Necessary and sufficient conditions for the well e^(−r) + 30e^(−6r) to bind

In the continuum in three dimensions, H = −∇² − g v(r) (ħ = 1, mass ½), with v(r) = e^(−r) + 30e^(−6r). For angular momenta ℓ = 0, 1, 2, 3, 4, 6 and 10, bound the coupling at which the first bound state appears.

Bounds and their coefficients are rounded outwards (lower bounds down, sufficient couplings up). The table of lower bounds and the errors come from the printed numbers.

With t = ln r and λ = ℓ + ½, a sector binds exactly when some w(t), which stands for √r times the radial function, has ∫(w′² + λ²w²) dt < g∫q w² dt, where q = r²v. Hölder's inequality and the sharp Sobolev inequality on the line then require g^p I(p) ≥ C(2λ)^(2p−1), with I(p) = ∫q^p dt and C = p^p Γ(p)²/((p − 1)^(p−1) Γ(2p)) (Glaser–Martin–Grosse–Thirring). p = 1 is Bargmann's condition.

I(1) = ∫ [r e^(−r) + 30r e^(−6r)] dr = 1 + 5/6 = 11/6 ≈ 1.83333, so g ≥ 12λ/11
I(5/4) = ∫ r^(3/2) (e^(−r) + 30e^(−6r))^(5/4) dr ≈ 1.45845, so g ≥ 1.9065λ^(6/5)
I(3/2) = ∫ r²(e^(−r) + 30e^(−6r))^(3/2) dr ≈ 1.176734, so g ≥ 2.2911λ^(4/3)
I(2) = ∫ [r³e^(−2r) + 60r³e^(−7r) + 900r³e^(−12r)] dr = 3/8 + 360/2401 + 25/96 = 181021/230496 ≈ 0.785354, so g ≥ 2.6059λ^(3/2)
I(3) = ∫ [r⁵e^(−3r) + 90r⁵e^(−8r) + 2700r⁵e^(−13r) + 27000r⁵e^(−18r)] dr = 40/243 + 675/16384 + 324000/4826809 + 625/6561 ≈ 0.368193, so g ≥ 2.6941λ^(5/3)
I(4) = ∫ [r⁷e^(−4r) + 120r⁷e^(−9r) + 5400r⁷e^(−14r) + 108000r⁷e^(−19r) + 810000r⁷e^(−24r)] dr ≈ 0.178533, so g ≥ 2.6397λ^(7/4)
I(6) = ∫ [r¹¹e^(−6r) + 180r¹¹e^(−11r) + 13500r¹¹e^(−16r) + 540000r¹¹e^(−21r) + 12150000r¹¹e^(−26r) + 145800000r¹¹e^(−31r) + 729000000r¹¹e^(−36r)] dr ≈ 0.0440839, so g ≥ 2.5102λ^(11/6)
p → ∞ is Hardy's bound. q peaks at r ≈ 0.399, where dq/dr = −r(r − 2)e^(−r) − 60r(3r − 1)e^(−6r) vanishes, and q ≤ 0.54271 gives g ≥ 1.8426λ².

The resulting lower bounds on g are:
ℓ | p = 1 | 5/4 | 3/2 | 2 | 3 | 4 | 6 | ∞
0 | 0.545 | 0.829 | 0.909 | 0.921 | 0.848 | 0.784 | 0.704 | 0.460
1 | 1.63 | 3.10 | 3.93 | 4.78 | 5.29 | 5.36 | 5.27 | 4.14
2 | 2.72 | 5.72 | 7.77 | 10.3 | 12.4 | 13.12 | 13.46 | 11.5
3 | 3.81 | 8.57 | 12.1 | 17.0 | 21.7 | 23.6 | 24.9 | 22.5
4 | 4.90 | 11.5 | 17.0 | 24.8 | 33.0 | 36.7 | 39.5 | 37.3
6 | 7.09 | 18.0 | 27.7 | 43.1 | 60.9 | 69.8 | 77.6 | 77.8
10 | 11.4 | 32.0 | 52.6 | 88.6 | 135 | 161 | 187 | 203

As v never rises, the s wave also needs √g ∫√v dr ≥ π/2 (Calogero–Cohn), and ∫√v dr ≈ 3.19240 gives g ≥ 0.242. Martin's s-wave condition is g² ∫v dr ∫r²v dr ≥ 1. Here ∫v dr = 1 + 5 = 6 and ∫r²v dr = 2 + 5/18 = 41/18 ≈ 2.27778, so g ≥ 0.270.

Any trial w gives a sufficient coupling, the left side's integral over the right's. Calogero's has a kink at r = R, and the Sobolev optimizers are smooth.
ℓ = 0: √min(r/R, R/r) with R = 0.64 gives 1/0.81150, or 1.233. sech(ln(r/0.73)/2) gives (4/3)/1.40302, or 0.9504.
ℓ = 1: min(r/R, R/r)^(3/2) with R = 0.44 gives 3/0.33301, or 9.01. sech³(ln(r/0.75)/2) gives (192/35)/0.986049, or 5.564.
ℓ = 2: min(r/R, R/r)^(5/2) with R = 0.41 gives 5/0.20831, or 24.1. sech⁸(5 ln(r/0.76)/16) gives (32768/2431)/0.956249, or 14.10.
ℓ = 3: min(r/R, R/r)^(7/2) with R = 0.4 gives 7/0.15139, or 46.3. sech⁸(7 ln(r/0.61)/16) gives (229376/12155)/0.705490, or 26.75.
ℓ = 4: min(r/R, R/r)^(9/2) with R = 0.4 gives 9/0.11877, or 75.8. sech⁸(9 ln(r/0.47)/16) gives (294912/12155)/0.560208, or 43.31.
ℓ = 6: min(r/R, R/r)^(13/2) with R = 0.4 gives 13/0.082850, or 157.0. sech⁸(13 ln(r/0.42)/16) gives (32768/935)/0.40208795, or 87.17.
ℓ = 10: min(r/R, R/r)^(21/2) with R = 0.38 gives 21/0.051445, or 409. sech⁸(21 ln(r/0.4)/16) gives (688128/12155)/0.256829, or 220.5.

A validated node count gives the true thresholds, and relative errors are measured from the middle of its interval. The table has them for the better upper bound and for the best finite p above. Its last columns share out the latter's loss, unless that is negligible, between the two inequalities, in the true state (uncertified).
ℓ | between | upper bound's error | p | its error | Hölder's share | Sobolev's
0 | 0.94559 and 0.94560 | 0.51% | 2 | 2.6% | 86% | 14%
1 | 5.5184 and 5.5185 | 0.83% | 4 | 2.9% | 79% | 21%
2 | 13.927 and 13.928 | 1.2% | 6 | 3.4% | 67% | 33%
3 | 26.250 and 26.251 | 1.9% | 6 | 5.1% | 39% | 61%
4 | 42.474 and 42.475 | 2.0% | 6 | 7.0% | 25% | 75%
6 | 86.387 and 86.388 | 0.91% | 6 | 10% | 26% | 74%
10 | 218.44 and 218.45 | 0.94% | 6 | 14% | 73% | 27%